How much do the electrons of the nobelium atom repel?

The nobelium atom has 102 electrons and a fixed nucleus, with H = Σᵢ(−½∇ᵢ² − 102/rᵢ) + W (continuum, nonrelativistic, atomic units), where W sums 1/rᵢⱼ over 5151 pairs. Bound ⟨W⟩ and ⟨Σ1/rᵢ⟩ in an exact ground state, of energy E.

Bounds are rounded outwards (lower ones down, upper ones up). The gap and percentages come from the printed numbers.

The Hartree–Fock determinant [Rn] 5f¹⁴ 7s² ¹S gives E ≤ −32789. So for any number t, a lower bound L on H + tW gives, in the ground state, t⟨W⟩ ≥ L − E ≥ L + 32789. Smearing the 102 electrons to Gaussians of width s lowers their repulsion, and their difference from a screening charge (charges q shaped like exp(−r²/a²)) has a positive Coulomb energy. Dropping that square gives Onsager's inequality W ≥ Σᵢu(rᵢ) − D, with u(r) = maxₛ[Σq erf(r/√(a² + s²))/r − 1/(√(2π)s)] and D = ΣΣqq′/√(π(a² + a′²)). That leaves independent electrons, whose lowest levels we add up. At t = 0, (q, a) = (3.9, 0.021), (15.3, 0.077), (38.7, 0.23), (41.7, 0.77) gives D ≤ 12770.65 (the unrounded sum of self-energies near 289, 1213, 2598, 901 and cross terms near 844, 737, 238, 2755, 930, 2266). At a few radii, with one term for each Gaussian and the smeared electron's self-energy last, adding the terms as rounded:

r | best s | u(r) | screened charge 102 − ru
0.01 | 0.011 | 175 + 221 + 190 + 61 − 36 = 611 | 95.9
0.03 | 0.016 | 116 + 209 + 188 + 61 − 25 = 549 | 85.5
0.1 | 0.034 | 39.0 + 138.8 + 176.9 + 60.7 − 11.7 = 403.7 | 61.6
0.3 | 0.081 | 13.0 + 51.0 + 118.4 + 57.9 − 4.9 = 235.4 | 31.4
1 | 0.27 | 3.90 + 15.30 + 38.70 + 38.24 − 1.48 = 94.66 | 7.3
3 | 1.2 | 1.30 + 5.10 + 12.89 + 13.86 − 0.33 = 32.82 | 3.5
10 | 4.2 | 0.390 + 1.529 + 3.867 + 4.166 − 0.095 = 9.857 | 3.4

Lower bounds on the filled levels of −½∇² − 102/r + u are 1s² −4606.58, 2s² −820.73, 2p⁶ −798.78, 3s² −215.30, 3p⁶ −203.84, 3d¹⁰ −181.92, 4s² −57.71, 4p⁶ −52.13, 4d¹⁰ −41.53, 4f¹⁴ −26.62, 5s² −13.02, 5p⁶ −10.66, 5d¹⁰ −6.40, 6s² −2.05, 6p⁶ −1.48, 5f¹⁴ −1.24, 6d² −0.76, so E ≥ −20522.18 − 12770.65 ≥ −33293. That gap, 504 or 1.5% of the upper bound's size, gets divided by t, so t can't be small, while a large t distorts the atom.

The ground state's kinetic energy is |E| (virial theorem), so rescaling it gives the sharper 2|E| − t⟨W⟩ ≤ 2√(|E||L|). As |E| − √(|E||L|) grows with |E| here, 32789 may stand for |E|. The table shows both versions.

t | L | ⟨W⟩, plain | ⟨W⟩, rescaled
−1 | −50356 | ≤ 17567 | ≤ 15691
−0.7 | −44270 | ≤ 16402 | ≤ 15173
−0.5 | −40643 | ≤ 15708 | ≤ 14866
−0.3 | −37379 | ≤ 15300 | ≤ 14800
−0.2 | −35911 | ≤ 15610 | ≤ 15256
−0.15 | −35219 | ≤ 16200 | ≤ 15911
−0.07 | −34164 | ≤ 19643 | ≤ 19442
0.07 | −32484 | ≥ 4357 | ≥ 4367
0.15 | −31647 | ≥ 7613 | ≥ 7680
0.2 | −31161 | ≥ 8140 | ≥ 8243
0.3 | −30256 | ≥ 8443 | ≥ 8613
0.5 | −28701 | ≥ 8176 | ≥ 8448
0.7 | −27425 | ≥ 7662 | ≥ 8004

At t = −0.3, with u and D multiplied by 0.7, (q, a) = (2.6, 0.017), (10.9, 0.057), (31.1, 0.16), (56.9, 0.43) gives 0.7D ≤ 11281.03 (the unrounded sum of self-energies near 111, 582, 1688, 2103 and cross terms near 376, 397, 272, 1576, 1129, 3046) and, per electron, the lower bounds 1s² −4740.28, 2s² −923.10, 2p⁶ −906.88, 3s² −288.04, 3p⁶ −279.08, 3d¹⁰ −261.90, 4s² −108.24, 4p⁶ −103.39, 4d¹⁰ −94.09, 4f¹⁴ −80.93, 5s² −48.43, 5p⁶ −45.99, 5d¹⁰ −41.35, 5f¹⁴ −34.97, 5g¹⁰ −27.33, so H + tW ≥ −26097.52 − 11281.03 ≥ −37379. Hence ⟨W⟩ ≤ 2(32789 − √(32789 × 37379))/(−0.3) ≤ 14800.

At t = 0.3, with u and D multiplied by 1.3, (q, a) = (4.1, 0.022), (16.2, 0.083), (36.5, 0.27), (22.8, 0.9) gives 1.3D ≤ 11961.41 (the unrounded sum of self-energies near 396, 1640, 2559, 300 and cross terms near 1135, 810, 152, 3071, 599, 1299) and, per electron, the lower bounds 1s² −4517.94, 2s² −759.11, 2p⁶ −732.29, 3s² −178.72, 3p⁶ −165.47, 3d¹⁰ −140.13, 4s² −37.72, 4p⁶ −31.90, 4d¹⁰ −21.04, 4f¹⁴ −6.36, 5s² −4.94, 5p⁶ −3.01, 34 at the edge of the continuum −0.01, so H + tW ≥ −18293.96 − 11961.41 ≥ −30256. Hence ⟨W⟩ ≥ 2(32789 − √(32789 × 30256))/0.3 ≥ 8613.

So 8613 ≤ ⟨W⟩ ≤ 14800, around the determinant's 12276. The width is 50% of that value and 12 times the energy gap, and rescaling removed 9.8% of the plain interval. The virial theorem also gives 102⟨Σ1/rᵢ⟩ = ⟨W⟩ + 2|E|, so ⟨Σ1/rᵢ⟩ is between (8613 + 65578)/102 ≥ 727 and (14800 + 66586)/102 ≤ 798. The determinant has 2 × 101.4 + 2 × 24.2 + 6 × 24.2 + 2 × 9.6 + 6 × 9.6 + 10 × 9.5 + 2 × 4.5 + 6 × 4.4 + 10 × 4.2 + 14 × 4.0 + 2 × 2.1 + 6 × 2.0 + 10 × 1.8 + 14 × 1.4 + 2 × 0.8 + 6 × 0.7 + 2 × 0.2 ≈ 762, subshell by subshell. The ratio of repulsion to nuclear attraction, ⟨W⟩/(⟨W⟩ + 2|E|), lies between 0.114 and 0.185, where Thomas–Fermi theory has 1/7.